Li₃He¹⁰⁺ as an irregular planar cluster: a lower bound from the local energy of a combination of Slater functions

An electron moves around these fixed nuclei, with positions (x, y, z) in bohr:
  1: charge 2 at (−0.37, 0.61, 0)
  2: charge 3 at (−0.62, −0.2, 0)
  3: charge 3 at (0.24, −0.26, 0)
  4: charge 3 at (0.5, 0.28, 0)
E is the ground-state energy. In atomic units, without the constant repulsion between the nuclei, H = −∇²/2 + V, where V is the sum over the nuclei of −(charge)/(distance from the nucleus). Write Δ for ∇².
A variational calculation with many Gaussians gives E ≈ −15.83 (computed). The task is to prove a lower bound without a basis set.

Terms that are alike share a coefficient, and are written as sums:
  Σ is over all the nuclei
  Σ_A is over nucleus 1
  Σ_B is over nucleus 2
  Σ_D is over nucleus 4
  Σ_K is over the pair (3, 4), 0.60 apart
  Σ_L is over the pair (1, 2), 0.85 apart
  Σ_M is over the pair (2, 3), 0.86 apart
  Σ_N is over the pair (1, 4), 0.93 apart
  Σ_P is over the pair (2, 4), 1.2 apart
  Σ_U is over the triple (2, 3, 4)
Inside a sum, a, b and d are the electron's distances from the first, second and third nucleus. So |∇a| = 1 and Δa = 2/a, and c = ∇a·∇b is the cosine of the angle between the directions to the two nuclei. Also r² = x² + y² + z².

For a positive function P, which may have cusps but no kink across a surface, the local energy of φ = P is
  W = Hφ/φ = V − ΔP/(2P).
For any state ψ, integration by parts gives ⟨ψ|H − W|ψ⟩ = ∫|∇ψ − ψ∇φ/φ|²/2 ≥ 0, so E ≥ inf W (Barta's inequality). If P is a linear combination of fixed functions, W ≥ a given bound is one linear constraint on the coefficients for each point, so the best bound comes from linear programs, and needs no integrals. Only a few constraints are active. Adding a multiple of f to P changes W at the rate ((V − W)f − Δf/2)/P. The sum of these rates, weighted by the active constraints' Lagrange multipliers, is the rate at which the best bound starts to change, so it gives the coefficient's sign. The exception is an f that outgrows P far away, as a negative coefficient would then make P negative. Limits are for ε → 0⁺. Where W diverges, the constraint is that its leading coefficient is not negative, and the rates are those of that coefficient. The rates use the printed coefficients. Multipliers and optimized values are only computed. The multipliers add up to 1, apart from those where W diverges, and negligible ones are left out. “Proved” means that P > 0 and W ≥ the bound were verified for all configurations by interval arithmetic on boxes, with 1/r as a coordinate far away, and with each pole bounded through its coefficient. Proved bounds are rounded down, and the gaps and their percentages come from the bounds and E as printed.

Far away, W tends to −k²/2 if P falls off as exp(−kr), so the bound can only approach E if k ≤ √(−2E) ≈ 5.63. Start with equal orbitals on all the nuclei, P = Σ(exp(−4.9a)). At a nucleus, W has a pole with coefficient 4.9/P minus the charge. For one nucleus of each kind:
  nucleus 1: P ≈ 1.032, coefficient 2.748
  nucleus 2: P ≈ 1.033, coefficient 1.743
  nucleus 3: P ≈ 1.073, coefficient 1.567
  nucleus 4: P ≈ 1.066, coefficient 1.597
No pole is negative, and E ≥ −22.6 is proved, which leaves a gap of 6.8 to the computed E. W is lowest at (−0.06, 0.1, 0), 0.47 from nucleus 3, which is constraint (1).

Each new term comes from a scan of simple ones, with exponents and constants sized from the variational calculation. Every candidate in turn is added, with all the coefficients roughly optimized, and is set aside if that fails or makes them very large. One of the rest is picked by how close its bound comes to the computed E, with a penalty for a long formula. The other candidates shown are sampled afterwards, favouring those that gain, but leaving out any that beat it or nearly tie. Pairs of the candidates shown are tried too, though some may be skipped. A pair is kept only if it looks clearly better than those tried that include the term picked and have no tiny coefficient. These tries are reported only when they are adopted.

Round 1. About 200 candidates are tried for a term βf, including these:
  f = Σ_P(exp(−0.98a − 3.92b)), Δf = Σ_P((−1.96/a − 7.84/b + 0.9604(17 + 8c)) exp(−0.98a − 3.92b)).
  f = x exp(−10√(0.2 + r²)), Δf = (100r²x/(0.2 + r²) + 10r²x/((0.2 + r²)√(0.2 + r²)) − 50x/√(0.2 + r²)) exp(−10√(0.2 + r²)).
  f = Σ_K((b² − a²) exp(−10b)), Δf = Σ_K((20a²/b − 60b − 100a² + 40ac + 100b²) exp(−10b)).
  f = Σ_B(exp(−4.9a)/(1 + a)), Δf = Σ_B((−9.8/(a(1 + a)) + 24.01/(1 + a) − 2/(a(1 + a)²) + 9.8/(1 + a)² + 2/(1 + a)³) exp(−4.9a)).
  f = Σ_A(a³ exp(−4.9a)), Δf = Σ_A((12a − 39.2a² + 24.01a³) exp(−4.9a)). It outgrows P far away, so β ≥ 0.
  f = Σ_N(exp(−2.45a − 2.45b)), Δf = Σ_N((−4.9/a − 4.9/b + 12.005(1 + c)) exp(−2.45a − 2.45b)).
  f = Σ_U(exp(−1.7a − 1.7b − 1.7d)).
With all the coefficients optimized again:
  f | rate at (1) | best β | bound
  Σ_P(exp(−0.98a − 3.92b)) | 1.4 | 3.6 | −20.5
  x exp(−10√(0.2 + r²)) | −0.12 | no gain (meaning under about 1% of what is left to gain)
  Σ_K((b² − a²) exp(−10b)) | 0.049 | no gain
  Σ_B(exp(−4.9a)/(1 + a)) | −0.40 | −0.62 | −22.3
  Σ_A(a³ exp(−4.9a)) | 0.31 | 8.4 | −21.6
  Σ_N(exp(−2.45a − 2.45b)) | 1.4 | 4.8 | −21.6
  Σ_U(exp(−1.7a − 1.7b − 1.7d)) | 2.2 | 16 | −18.2
Keep Σ_U(exp(−1.7a − 1.7b − 1.7d)), so that P = Σ(exp(−4.9a)) + β Σ_U(exp(−1.7a − 1.7b − 1.7d)).
With β = 15, E ≥ −18.2 is proved, which leaves a gap of 2.4.
At the optimum, the active constraints are:
  (1) (−0.59, 0.24, 0), 0.43 from nucleus 1: multiplier 1
  (2) (0.24 + ε, −0.26, 0), on nucleus 3: the coefficient of 1/ε in W, multiplier 0.2

Round 2. About 200 candidates are tried for a term γf, including these:
  f = Σ_P((a − b)² exp(−2.45a − 2.45b)), Δf = Σ_P((4(a − b)/a − 4.9(a − b)²/a − 4(a − b)/b − 4.9(a − b)²/b + 4(1 − c) + 12.005(1 + c)(a − b)²) exp(−2.45a − 2.45b)).
  f = Σ_A(a² exp(−4.9a)), Δf = Σ_A((6 − 29.4a + 24.01a²) exp(−4.9a)). It outgrows P far away, so γ ≥ 0.
  f = Σ_N(exp(−4.9a)/(1 + b)), Δf = Σ_N((−9.8/(a(1 + b)) + 24.01/(1 + b) − 2/(b(1 + b)²) + 9.8c/(1 + b)² + 2/(1 + b)³) exp(−4.9a)).
  f = Σ_P(exp(−2.45a − 2.45b)), Δf = Σ_P((−4.9/a − 4.9/b + 12.005(1 + c)) exp(−2.45a − 2.45b)).
  f = x exp(−4.9√(0.2 + r²))/(0.2 + r²), Δf = (−24.5x/((0.2 + r²)√(0.2 + r²)) − 10x/(0.2 + r²)² + 24.01r²x/(0.2 + r²)² + 24.5r²x/((0.2 + r²)²√(0.2 + r²)) + 8r²x/(0.2 + r²)³) exp(−4.9√(0.2 + r²)).
With all the coefficients optimized again:
  f | rates at (1), (2) | weighted sum | best γ | bound
  Σ_P((a − b)² exp(−2.45a − 2.45b)) | 0.047, −0.0025 | 0.047 | no gain
  Σ_A(a² exp(−4.9a)) | 0.33, −0.0081 | 0.33 | 3.0 | −17.60
  Σ_N(exp(−4.9a)/(1 + b)) | −0.10, −0.0045 | −0.10 | no gain
  Σ_P(exp(−2.45a − 2.45b)) | 0.17, −0.036 | 0.16 | 3.9 | −17.65
  x exp(−4.9√(0.2 + r²))/(0.2 + r²) | −0.086, −0.059 | −0.098 | no gain
Keep Σ_A(a² exp(−4.9a)), so that P = Σ(exp(−4.9a)) + β Σ_U(exp(−1.7a − 1.7b − 1.7d)) + γ Σ_A(a² exp(−4.9a)).
With γ = 3 and β = 14, E ≥ −17.62 is proved, which leaves a gap of 1.8.

Round 3. So far k = 4.9. Try other values in P = Σ(exp(−ka)) + β Σ_U(exp(−ka/3 − kb/3 − kd/3)) + γ Σ_A(a² exp(−ka)), with k/3 rounded up to two digits, optimizing the coefficients for each:
  k = 4: −18.74
  k = 4.5: −17.64
  k = 4.8: −17.45
  k = 4.9: −17.60
  k = 5.2: −18.18
  k = 5.6: −19.22
Keep k = 4.8, so that P = Σ(exp(−4.8a)) + β Σ_U(exp(−1.6a − 1.6b − 1.6d)) + γ Σ_A(a² exp(−4.8a)).
With γ = 2 and β = 10.9, E ≥ −17.48 is proved, which leaves a gap of 1.7.
At the optimum, the active constraints are:
  (1) (0.57, 0, 0), 0.29 from nucleus 4: multiplier 0.72
  (2) (−0.49, 0.23, 0), 0.40 from nucleus 1: multiplier 0.18
  (3) (0.31, −0.23, 0), 0.076 from nucleus 3: multiplier 0.1

Round 4. About 200 candidates are tried for a term δf, including these:
  f = Σ_K(ab exp(−5a − 5b)), Δf = Σ_K((2a/b + 2b/a − 10a(2 + c) − 10b(2 + c) + 2c + 50ab(1 + c)) exp(−5a − 5b)).
  f = Σ_D(a exp(−4.8a)), Δf = Σ_D((2/a − 19.2 + 23.04a) exp(−4.8a)).
  f = Σ_N((a² − b²) exp(−10a)), Δf = Σ_N((−60a + 20b²/a + 100a² − 100b² + 40bc) exp(−10a)).
  f = Σ_L(b² exp(−4.8a)), Δf = Σ_L((6 − 9.6b²/a + 23.04b² − 19.2bc) exp(−4.8a)).
  f = Σ_M(exp(−2.4a − 2.4b)), Δf = Σ_M((−4.8/a − 4.8/b + 11.52(1 + c)) exp(−2.4a − 2.4b)).
With all the coefficients optimized again:
  f | rates at (1), (2), (3) | weighted sum | best δ | bound
  Σ_K(ab exp(−5a − 5b)) | 0.050, −0.0024, −0.11 | 0.025 | 6.0 | −17.38
  Σ_D(a exp(−4.8a)) | 0.43, −0.051, −0.70 | 0.23 | 0.25 | −17.42
  Σ_N((a² − b²) exp(−10a)) | −0.00052, 0.69, −0.00057 | 0.12 | no gain
  Σ_L(b² exp(−4.8a)) | −0.057, −1.8, −0.10 | −0.38 | no gain
  Σ_M(exp(−2.4a − 2.4b)) | −0.17, −0.0061, −0.49 | −0.17 | −1.8 | −17.20
Keep Σ_M(exp(−2.4a − 2.4b)), so that P = Σ(exp(−4.8a)) + β Σ_U(exp(−1.6a − 1.6b − 1.6d)) + γ Σ_A(a² exp(−4.8a)) + δ Σ_M(exp(−2.4a − 2.4b)).
With δ = −1.8, γ = 3.4 and β = 11.4, E ≥ −17.24 is proved, which leaves a gap of 1.4.

So far, P = Σ(exp(−4.8a)) + 11.4 Σ_U(exp(−1.6a − 1.6b − 1.6d)) + 3.4 Σ_A(a² exp(−4.8a)) − 1.8 Σ_M(exp(−2.4a − 2.4b))
gives E ≥ −17.24. The gap is 8.9% of the binding energy, −E.

The search went further. Those steps are left out, as each gained little or was not proved, but they did lead to a better bound. The best one proved is E ≥ −16.95, which leaves a gap of 1.1, and comes from
  P = Σ(exp(−4.8a)) + 13 Σ_U(exp(−1.6a − 1.6b − 1.6d)) + 4 Σ_A(a² exp(−4.8a)) − 2 Σ_M(exp(−2.4a − 2.4b)) − 8z² exp(−4.8√(0.5 + r²))/(0.5 + r²) − exp(−4.8√(0.2 + r²)).